A two-dimensional donor with Rashba coupling, in a Zeeman field

In effective atomic units, H = ½p² + 1.5(σ_xp_y − σ_yp_x) − 0.1σ_z − 1/r, with Pauli matrices σ. Enclose E, the lowest level with J_z = L_z + σ_z/2 = 3/2, in the 2D continuum.

Bounds, including intermediate ones, are rounded outwards (lower ones down, upper ones up), and each ε up to which W ≥ 0 is proved is rounded down. Gaps and percentages come from the printed numbers.

Without the attraction, H₀ has the lowest band ½p² − √((1.5p_y)² + (1.5p_x)² + 0.1²). At its minimum the spin makes an angle with the field whose cosine is 2/45, and the energy is E₀ = −1.5²/2 − 0.1²/4.5 ≈ −1.12722.

Absorbing the coupling into a matrix gauge field costs at most (2.25 + 2.25)/2, so the diamagnetic inequality gives E ≥ −2 − 2.25 − 0.1 = −4.35. Giving 0.15p² to the attraction puts its lowest level in this sector, n = 3/2, at −(2/9)/0.3. Then the band of H₀ − 0.15p² starts at −1.5²/1.4 − 0.7·0.1²/4.5 ≥ −1.6087. Together, E ≥ −2.3495. From above, the trial function r e^(−λr) with n, m, spin = 3/2, 1, ↑ has ⟨H⟩ = 0.5λ² − (2/3)λ − 0.1, and λ = 0.67 gives E ≤ −0.3222.

To prove E ≥ ε, show that H − ε has no negative eigenvalue. For a share t of the kinetic energy, write H − ε = [t(p² + λ²)/2 − 1/r] + W. The bracket is diagonal in the Sturmians, which are Coulomb functions with the common exponent λ and ⟨1/r⟩ = 1. Its entries are tλn − 1, with n = radial nodes + |m| + ½, so only the first few are negative. If W ≥ 0, then W ≥ WP(PWP)⁻¹PW for any projector P (Aronszajn), and with P on a few Sturmians that leaves a finite matrix. For one function φ, with w = ⟨s, Wφ⟩ on each Sturmian s, the determinant changes sign, so that one negative eigenvalue is lifted, if ⟨φ, Wφ⟩ + Σw²/(tλn − 1) < 0. Sturmians left out of a table have w = 0.

Take t = 0.265, λ = 2 and ε = −2.07. Then the band of H₀ − 0.1325p² starts at −1.5²/1.47 − 0.735·0.1²/4.5 ≥ −1.53225. That is at least ε + tλ²/2 = −1.54, so W ≥ 0. For the single Sturmian φ with n, m, spin = 3/2, 1, ↑,
  Wφ = [2.205/r + 0.07 + 1.5(σ_xp_y − σ_yp_x) − 0.1σ_z]φ.
The table has each operator's element between s and φ at λ = 1. By scaling, w is their sum with the weights 0.07/2 = 0.035, 1.5 and −0.1/2 = −0.05, plus 2.205 for s = φ.
s (n, m, spin) | overlap | σ_xp_y − σ_yp_x | σ_z | w | tλn − 1 | w²/(tλn − 1)
3/2, 1, ↑ | 3/2 | 0 | 3/2 | 2.183 | −0.205 | −23.25
5/2, 1, ↑ | −√3/2 | 0 | −√3/2 | 0.01299 | 0.325 | 5.2e-4
5/2, 2, ↓ | 0 | √3 | 0 | 2.598 | 0.325 | 20.77
The last column and ⟨φ, Wφ⟩ = 2.183 add up to −0.30 < 0. That lifts the bracket's only negative entry, so E ≥ −2.07.

A mixture φ = Σ c·s does better, at t = 0.22, λ = 2 and ε = −1.935. Then the band of H₀ − 0.11p² starts at −1.5²/1.56 − 0.78·0.1²/4.5 ≥ −1.44405. That covers ε + tλ²/2 = −1.495. With ⟨X⟩ for ⟨s, Xφ⟩ at λ = 2,
  w = ⟨s, Wφ⟩ = 1.56·n·c − 0.065⟨1⟩ + 1.5⟨σ_xp_y − σ_yp_x⟩ − 0.1⟨σ_z⟩.
s (n, m, spin) | c | ⟨1⟩ | ⟨σ_xp_y − σ_yp_x⟩ | ⟨σ_z⟩ | w | tλn − 1 | w²/(tλn − 1)
3/2, 1, ↑ | 10 | 7.50000 | −12.1244 | 7.50000 | 3.9759 | −0.34 | −46.493
5/2, 1, ↑ | 0 | −2.9159 | 0 | −2.9159 | 0.48112 | 0.1 | 2.3148
5/2, 2, ↓ | −7 | −8.750000 | 18.73472 | 8.750000 | 0.49583 | 0.1 | 2.4585
7/2, 1, ↑ | −2 | −3.5000 | 7.6884 | −3.5000 | 1.1901 | 0.54 | 2.6228
7/2, 2, ↓ | 0 | 3.0471 | 0 | −3.0471 | 0.10665 | 0.54 | 0.0211
9/2, 1, ↑ | 0 | 1.9365 | 0 | 1.9365 | −0.31952 | 0.98 | 0.104
9/2, 2, ↓ | 1 | 2.2500 | −5.4772 | −2.2500 | −1.1171 | 0.98 | 1.2734
11/2, 1, ↑ | 0 | 0 | −1.73205 | 0 | −2.5981 | 1.42 | 4.7536
11/2, 2, ↓ | 0 | −1.14564 | 0 | 1.14564 | −0.040097 | 1.42 | 0.00113
Here Σ cw = 32.79 and the last column sums to −32.94. Their total is negative, so E ≥ −1.935.

Now P takes all Sturmians with n ≤ N. The upper bound is Rayleigh–Ritz's in the same shells, with its own λ, and both are checked in interval arithmetic.
N | functions | λ | t | lower | upper | gap/binding | seconds, given λ
3/2 | 1 | 2 | 0.265 | −2.07 | −0.3 | 2.3 | 0.01
5/2 | 3 | 2 | 0.24 | −1.969 | −1.78 | 0.24 | 0.009
7/2 | 5 | 2 | 0.23 | −1.924 | −1.855 | 0.089 | 0.009
11/2 | 9 | 2 | 0.224 | −1.9032 | −1.8971 | 0.0079 | 0.01
15/2 | 13 | 2 | 0.224 | −1.90125 | −1.90082 | 5.6e-4 | 0.01
21/2 | 19 | 2 | 0.224 | −1.9011092 | −1.9011025 | 8.7e-6 | 0.01
29/2 | 27 | 2 | 0.22 | −1.901106784 | −1.901106755 | 3.7e-8 | 0.009
With E₀ = −2029/1800, the binding energy obeys 0.773884532 ≤ E₀ − E ≤ 0.773884562, and relative gaps use its lower end. The earlier lower bounds fall short of the best upper one by 316% (diamagnetic inequality), 58% (shared kinetic energy), 22% (one-function projection) and 4.4% (mixture).

Perturbation theory from −2/9 adds −0.1 at first order, and −4.5 (|m| = 2) at second order. Its total, −4.82, is below the best lower bound by 377% of the binding energy.

At N = 15/2 and λ = 2, a small t leaves more Sturmians with tλn < 1, and a large t makes W ≥ 0 fail sooner:
t | 1/(tλ) | W ≥ 0 is proved up to ε = | lower
0.02 | 25.0 | −1.1902 | none found
0.06 | 8.33 | −1.3189 | none found
0.1 | 5.00 | −1.4520 | −1.9035
0.224 | 2.23 | −1.8995 | −1.90125
0.44 | 1.14 | −2.8902 | −2.891

The best Ritz function's moments (uncertified), with the first trial's in brackets, are ⟨1/r⟩ ≈ 1.00 (0.447), ⟨r⟩ ≈ 1.24 (2.99), ⟨σ_xp_y − σ_yp_x⟩ ≈ −1.85 (0) and ⟨σ_z⟩ ≈ 0.118 (1.00). The weights of abs(m) = 1 and 2 are 0.5590 and 0.4410.

Other levels, bounded the same way:
sector | level | lower | upper | level − E ≥ | ≤
J_z = 1/2 | 1 | −3.87604 | −3.87581 | −1.97494 | −1.97470
J_z = −1/2 | 1 | −3.78751 | −3.78725 | −1.88641 | −1.88614
J_z = −3/2 | 1 | −1.88518 | −1.88516 | 0.01592 | 0.01595

Varying the Zeeman field:
Zeeman field | E₀ | binding at least | at most
0 | −1.125 | 0.76621 | 0.76623
0.05 | −1013/900 | 0.77012 | 0.77014
0.1 | −2029/1800 | 0.77388 | 0.77389
0.2 | −2041/1800 | 0.78091 | 0.78093
0.4 | −2089/1800 | 0.79296 | 0.79297